Testing six moments of three qubits

X, Y, Z are Pauli matrices. Does any state have these means?
  (a) ⟨X₃⟩ = 0.1, ⟨Z₃⟩ = −0.4, ⟨Y₁Y₂⟩ = −0.6, ⟨Z₁X₃⟩ = 0.4, ⟨X₁Y₂Y₃⟩ = −0.5, ⟨Y₁Y₂X₃⟩ = −0.8
  (b) ⟨X₃⟩ = −0.8, ⟨Z₃⟩ = 0, ⟨Y₁Y₂⟩ = 0, ⟨Z₁X₃⟩ = 0.8, ⟨X₁Y₂Y₃⟩ = 0.2, ⟨Y₁Y₂X₃⟩ = −0.2
  (c) ⟨X₃⟩ = −0.5, ⟨Z₃⟩ = 0.2, ⟨Y₁Y₂⟩ = −0.1, ⟨Z₁X₃⟩ = 0.2, ⟨X₁Y₂Y₃⟩ = 0.4, ⟨Y₁Y₂X₃⟩ = −0.8
  (d) ⟨X₃⟩ = −0.4, ⟨Z₃⟩ = −0.1, ⟨Y₁Y₂⟩ = 0.3, ⟨Z₁X₃⟩ = −0.8, ⟨X₁Y₂Y₃⟩ = 0.9, ⟨Y₁Y₂X₃⟩ = −0.3

(a) For A = x₁·X₁X₃ + x₂·iY₁Z₃ + x₃·iY₂Z₃ + x₄·iX₁Y₃ + x₅·Y₂Y₃ with real x, every state has ⟨A†A⟩ = xᵀMx ≥ 0. Here Mᵢⱼ is the real part of ⟨Oᵢ†Oⱼ⟩, for the operators O in A:
  M₁₁ = 1; M₁₂ = 0; M₁₃ = ⟨X₁Y₂Y₃⟩; M₁₄ = −⟨Z₃⟩; M₁₅ = 0
  M₂₂ = 1; M₂₃ = ⟨Y₁Y₂⟩; M₂₄ = −⟨Z₁X₃⟩; M₂₅ = −⟨Y₁Y₂X₃⟩
  M₃₃ = 1; M₃₄ = 0; M₃₅ = −⟨X₃⟩
  M₄₄ = 1; M₄₅ = 0
  M₅₅ = 1
With the given numbers, M = [[1, 0, −0.5, 0.4, 0], [0, 1, −0.6, −0.4, 0.8], [−0.5, −0.6, 1, 0, −0.1], [0.4, −0.4, 0, 1, 0], [0, 0.8, −0.1, 0, 1]]. No principal 2 × 2 minor is negative. Completing squares,
  10xᵀMx = (2/5)(2x₁ − 2x₂ + 5x₄)² + (1/10)(8x₂ − x₃ + 10x₅)² + (2/25)(4x₁ + 5x₂ − 13x₃)² + (1/4450)(178x₁ − 21x₃)² − (331/89)x₃².

The squared forms are independent, so a negative coefficient makes xᵀMx negative for some x, and no state has these means. For example, A = 3iY₁Z₃ + 2iY₂Z₃ + iX₁Y₃ − 2Y₂Y₃ demands 18 + 12⟨Y₁Y₂⟩ − 6⟨Z₁X₃⟩ + 12⟨Y₁Y₂X₃⟩ + 8⟨X₃⟩ ≥ 0, but 18 + 12·(−0.6) − 6·0.4 + 12·(−0.8) + 8·0.1 = −0.4.

(b) With the given numbers, M = [[1, 0, 0.2, 0, 0], [0, 1, 0, −0.8, 0.2], [0.2, 0, 1, 0, 0.8], [0, −0.8, 0, 1, 0], [0, 0.2, 0.8, 0, 1]]. Completing squares,
  5xᵀMx = (1/5)(5x₁ + x₃)² + (1/5)(−4x₂ + 5x₄)² + (2/15)(6x₃ + 5x₅)² + (1/15)(3x₂ + 5x₅)² + (6/5)x₂².

No square has a negative coefficient, which proves nothing by itself. But the means are those of |↑↑↓⟩ + 2|↓↑↑⟩ − 2|↓↑↓⟩ + |↓↓↑⟩ (with Z = 1 on ↑), of squared norm 10.

(c) With the given numbers, M = [[1, 0, 0.4, −0.2, 0], [0, 1, −0.1, −0.2, 0.8], [0.4, −0.1, 1, 0, 0.5], [−0.2, −0.2, 0, 1, 0], [0, 0.8, 0.5, 0, 1]]. Completing squares,
  10xᵀMx = (2/5)(5x₁ + 2x₃ − x₄)² + (1/10)(8x₂ + 5x₃ + 10x₅)² + (1/90)(18x₂ − 25x₃ − 10x₄)² + (1/17190)(−89x₃ + 382x₄)² − (575/382)x₃².

No state has these means: A = X₁X₃ − 3iY₁Z₃ − 2iY₂Z₃ + 3Y₂Y₃ demands 23 − 4⟨X₁Y₂Y₃⟩ + 12⟨Y₁Y₂⟩ + 18⟨Y₁Y₂X₃⟩ + 12⟨X₃⟩ ≥ 0, but 23 − 4·0.4 + 12·(−0.1) + 18·(−0.8) + 12·(−0.5) = −0.2.

(d) With the given numbers, M = [[1, 0, 0.9, 0.1, 0], [0, 1, 0.3, 0.8, 0.3], [0.9, 0.3, 1, 0, 0.4], [0.1, 0.8, 0, 1, 0], [0, 0.3, 0.4, 0, 1]]. Completing squares,
  10xᵀMx = (1/10)(10x₁ + 9x₃ + x₄)² + (1/10)(3x₂ + 4x₃ + 10x₅)² + (3/10)(6x₂ + x₃ − 3x₄)² + (1/180)(67x₂ + 36x₄)² − (959/36)x₂².

No state has these means: A = X₁X₃ + iY₁Z₃ − iY₂Z₃ − iX₁Y₃ demands 4 − 2⟨X₁Y₂Y₃⟩ + 2⟨Z₃⟩ − 2⟨Y₁Y₂⟩ + 2⟨Z₁X₃⟩ ≥ 0, but 4 − 2·0.9 + 2·(−0.1) − 2·0.3 + 2·(−0.8) = −0.2.